Inner projections for two particles on a 3-sphere, with van der Waals repulsion

Two spin-½ fermions on the surface of a 3-sphere in ℝ⁴ have H = −½(∇₁² + ∇₂²) + V, with V = 20/r⁶ along the chord r, for unit radius. E is the lowest level of symmetry ¹P°, whose states are functions of r times z₁ + z₂.

Bounds are rounded outwards (lower ones down, upper ones up). Gaps come from the printed numbers.

Write the state as f(r) times the free state with orbital momenta 0 and 1. On f, H = 3/2 + K + V, and means ⟨…⟩ have the weight r²(4 − r²)^(3/2) on [0, 2]. Here Krᵏ = ¼k(k + 6) rᵏ − k(k + 1) rᵏ⁻², so Kr = −2/r + (7/4)r and Kr² = −6 + 4r². Its levels are 0, 4, 10, … ⟨Krᵏ⟩ = 0 and ⟨r⟩ = μ = (128/35)/π ≈ 1.164105 give ⟨r⁻¹⟩ = (7/8)μ, ⟨r²⟩ = 3/2, ⟨r³⟩ = (16/9)μ, ⟨r⁴⟩ = 3, ⟨r⁵⟩ = (128/33)μ, ⟨r⁶⟩ = 7, ⟨r⁷⟩ = (4096/429)μ, ⟨r⁸⟩ = 18, ⟨r⁹⟩ = (32768/1287)μ and ⟨r¹⁰⟩ = 99/2.

Schwarz's inequality gives V ≥ |g⟩⟨g|/⟨g²/V⟩ for any g. Choosing g = (K − ε)f makes this weaker repulsion solvable: it lifts as many of K's levels above ε as the quadratic form G = ⟨fg⟩ + ⟨g²/V⟩ has negative directions. Try f = 1, with Kf = 0 and 1/V = r⁶/20:
⟨r⁶f²⟩ = ⟨r⁶⟩ = 7.
So G = (7/20)ε² − ε, negative from 0 to 2.857. Hence E − 3/2 ≥ 2.857.

At ε = 3.714, one level must be lifted:
f = 1 − 4.4r + 4r²
g = 8.8/r − 27.714 + 8.6416r + 1.144r²
⟨fg⟩ ≈ ⟨8.8/r − 66.434 + 165.7832r − 147.73504r² + 29.5328r³ + 4.576r⁴⟩ ≈ −11.2372
⟨g²/V⟩ ≈ ⟨3.872r⁴ − 24.38832r⁵ + 46.007898r⁶ − 22.94261r⁷ + 0.56338093r⁸ + 0.98859904r⁹ + 0.0654368r¹⁰⟩ ≈ 11.2329.
G ≈ −0.0043 < 0, so E − 3/2 ≥ 3.714. Bazley's projection on 1, 2, 4, 8 and 16 of K's eigenfunctions gives 2.857, 3.521, 3.730, 3.75742 and 3.7582959.

Building f from the first n of 1, r, r², …, with Rayleigh–Ritz in r², r³, r⁴, …, encloses E − 3/2. Gaps are relative to V's shift of this level, about 3.76.
n | lower | upper | gap | time
2 | 3.05 | 4.06 | 27% | 10 ms
3 | 3.71 | 3.87 | 4.3% | 10 ms
4 | 3.715 | 3.782 | 1.8% | 10 ms
6 | 3.7547 | 3.7607 | 0.16% | 20 ms
8 | 3.75798 | 3.75885 | 0.023% | 40 ms
12 | 3.758271 | 3.758327 | 0.0015% | 60 ms
16 | 3.7582966 | 3.7582980 | 3.7×10⁻⁵% | 0.11 s
24 | 3.7582971121 | 3.7582971188 | 1.8×10⁻⁷% | 0.23 s
So 5.2582971121 ≤ E ≤ 5.2582971188.